Dicke model of 50 qubits

N = 50 qubits with Pauli matrices X, Y, Z couple to an untruncated mode through q = a + a† and y = ΣXᵢ/√N. In units of a's quantum,
H = a†a + 0.25ΣZᵢ + 0.6qy.
Enclose the ground energy E over all spin sectors, and ⟨q²⟩.

Bounds are rounded outwards (lower ones down, upper ones up), and product states' energies are rounded up. Gaps come from the printed numbers.

With |A|² = A†A, a†a = |a − a†|²/4 + q²/4 − 1/2, so the commuting coordinates x = (q, y) have the potential xᵀKx/4, with K = [1, 1.2; 1.2, 0]. The qubits' splitting is Δ = 0.5. If their total spin were an oscillator (Holstein–Primakoff), the squared frequencies would be the eigenvalues of diag(1, 0.5)(K + diag(0, 0.5)), so z² − 1.25z − 0.47 = 0 and z ≈ −0.303, 1.55. A negative root means that ⟨X⟩ = 0 is unstable at large N, so there is no estimate. A product state with ⟨X⟩ = 0.938, and each mode in its best Gaussian state, gives E ≤ −20.1701. Ritz's method on 3321 permutation-symmetric states about it gives E ≤ −20.1889, a gain of C ≈ 0.0188.

From below, subtract |A|²/4 for one operator A on each mode and each qubit, as if the ground state were a Gaussian in x.
For a: A = (a − a†) + 0.983q + 1.179y. Its commutator leaves (0.983 − 1)/2 = −0.0085.
For a qubit: A = −icY + 1.201(X − y/√50) + (0.179q + 0.218y)/√50. Its own X has the weight 1.201 + (0.218 − 1.201)/50 = 1.18134, so c = 0.5/1.18134 ≈ 0.42325 makes the commutator supply 0.25Z. In the sum over the group, Σ(X − y/√N)² = N − y² and its cross terms cancel, so the group costs 50(c² + 1.201²)/4 ≤ 20.2693.
Let W's rows be the linear forms in x that end each A. What is left of K is
K + diag(0, 1.201²) − WᵀW = [0.00167, 0.002021; 0.002021, 0.004836].
That is positive semidefinite, with the nonzero pivots 0.0017, 0.0024, so E ≥ −0.0085 − 20.2693 = −20.2778.

With more digits, and with parts of W left out:
restriction | lower bound | gap/C | time
no x in the mode's A (adiabatic) | −20.671 | 26 | 10 ms
W diagonal | −20.756 | 30 | 10 ms
no q in the qubits' A | −20.260 | 3.8 | 10 ms
no y in the mode's A | −20.667 | 25 | 10 ms
no restriction | −20.2512 | 3.3 | 10 ms

Re-optimized squares give H + 0.01q² ≥ −19.6389 and H − 0.01q² ≥ −20.9214. Subtracting E ≤ −20.1889 and dividing shows 55 ≤ ⟨q²⟩ ≤ 73.25 in the ground state, where a's vacuum has 1.

With one thing changed, and C taken afresh in each row:
change | product state's ⟨X⟩ | its energy | oscillator estimate | E | gap/C
mode–qubit couplings × 0.25 | 0 | −12.5000000 | −12.5159124 | [−12.5158963, −12.5158925] | 2.4e-4
× 0.5 | 0 | −12.50000 | −12.58308 | [−12.58215, −12.58180] | 0.0043
× 0.75 | 0.787 | −13.983 | unstable | [−14.116, −14.033] | 1.7
× 1.5 | 0.988 | −41.4645 | unstable | [−41.5027, −41.4691] | 7.3
× 2 | 0.996 | −72.5420 | unstable | [−72.5645, −72.5441] | 9.7
each N × 4 | 0.938 | −80.680 | unstable | [−80.761, −80.699] | 3.3
each N × 20 | 0.938 | −403.402 | unstable | [−403.483, −403.421] | 3.3